9 repelling beads joined by 14 springs

Classical beads a to i move in a plane. Each of the springs ab, af, ag, bc, bg, bi, cd, ch, de, dh, ef, eh, ei, fg has the energy r²/2, and each of the 36 pairs of beads adds −ln r, r being their distance. Springs can cross. Enclose the lowest energy E₀.

Bounds are rounded outwards (lower ones down, upper ones up), the best c down, and energies in other dimensions up. Unless stated otherwise, gaps come from the printed bounds.

For any w > 0, −ln r ≥ m(w) − wr²/2 with m = (1 + ln w)/2, and equality at w = 1/r². Giving each pair a weight w leaves Σ m(w) plus a quadratic form in the positions, with the matrix Ω = L − L(w), where L is the springs' graph Laplacian and L(w) that of the weights. So Ω ⪰ 0 proves E₀ ≥ Σ m(w).

Equal weights. The degrees are 3, 4, 3, 3, 4, 3, 3, 3, 2, and det(λ − L) = λ(λ − 4)³(λ² − 7λ + 9)(λ³ − 9λ² + 21λ − 12). Its lowest nonzero root, 0.8549, must cover the eigenvalue 9w of L(w), so w = 0.09498 (rounded down) and E₀ ≥ −24.38.

Paths. There are 14, 17, 5 pairs at graph distances D = 1, 2, 3. Try w = c/D². By Cauchy–Schwarz a pair's r² is at most D times the sum of r² along a shortest path, so it loads each spring there by c/D, shared equally among such paths. The loads, divided by c, are
bc ef: 1 + 5/2 + (5/2)/3 = 4.3333
bi ei: 1 + 4/2 = 3
ab bg de eh: 1 + (5/2)/2 + (5/4)/3 = 2.6667
af cd ch fg: 1 + (3/2)/2 + (5/4)/3 = 2.1667
ag dh: 1
Loads up to 1 keep Ω ⪰ 0, so c ≈ 0.2308. The unrounded c gives m ≈ −0.2332, −0.9263, −1.3318 and E₀ ≥ −25.68. Testing Ω directly allows c = 0.3521, for −18.07.

Free weights. E is convex in the Gram matrix of the beads, so its minimum in 8 dimensions is easy to find, and its unrounded distances give the best w, here rounded down.
pairs | D | r | w | m | r in 2D
ab bg de eh | 1 | 1.636 | 0.373 | 0.0069 | 1.43–1.88
af cd ch fg | 1 | 1.322 | 0.571 | 0.2198 | 1.10–1.51
ag dh | 1 | 0.864 | 1.34 | 0.6463 | 0.78–0.81
bc ef | 1 | 2.426 | 0.169 | −0.3889 | 2.37–2.65
bi ei | 1 | 1.588 | 0.396 | 0.0368 | 1.16–1.76
ac cg df fh | 2 | 3.877 | 0.0665 | −0.8553 | 3.74–4.27
ae bd bh eg | 2 | 3.353 | 0.0889 | −0.7101 | 3.35–3.68
ai di gi hi | 2 | 2.828 | 0.125 | −0.5397 | 2.59–3.01
be | 2 | 2.211 | 0.204 | −0.2948 | 2.18
bf ce | 2 | 1.650 | 0.367 | −0.0012 | 1.27–1.61
ci fi | 2 | 2.354 | 0.18 | −0.3574 | 1.68–2.51
ad ah dg gh | 3 | 4.676 | 0.0457 | −1.0428 | 4.78–5.14
cf | 3 | 3.360 | 0.0885 | −0.7124 | 3.42
Ω has the diagonal 0.344, 1.94, 0.921, 0.344, 1.94, 0.921, 0.344, 0.344, 0.348, and exact elimination finds only the positive pivots 0.344, 0.798, 0.276, 0.008, 0.04, 0.006, 0.002, 0.001. So E₀ ≥ −12.83. Weights of 14 digits (<0.01 s) give −12.80, and with the best of 150 descents in 2D,
−12.80 ≤ E₀ ≤ −12.26.

Relative to the spring energy, which the virial theorem fixes at 18, the gap is 67% with equal weights, 75% with paths, 32% with the best c and 3.0% with free weights. The relaxed optimum spans 5 dimensions (numerically), with Σx² = 27.4, 2.26, 2.20, 0.373, 0.373 along its principal axes. The trial has Σx² = 30.6, 3.77. Of the gap, from unrounded values, 10.9% is the quadratic form Ω, and the tangents lose 89.1%, led by the rows of ci (18.4%), bi (17.7%) and af (14.7%). The best energies found in 1D (−10.21) and in 3D (−12.77) obey the same bound.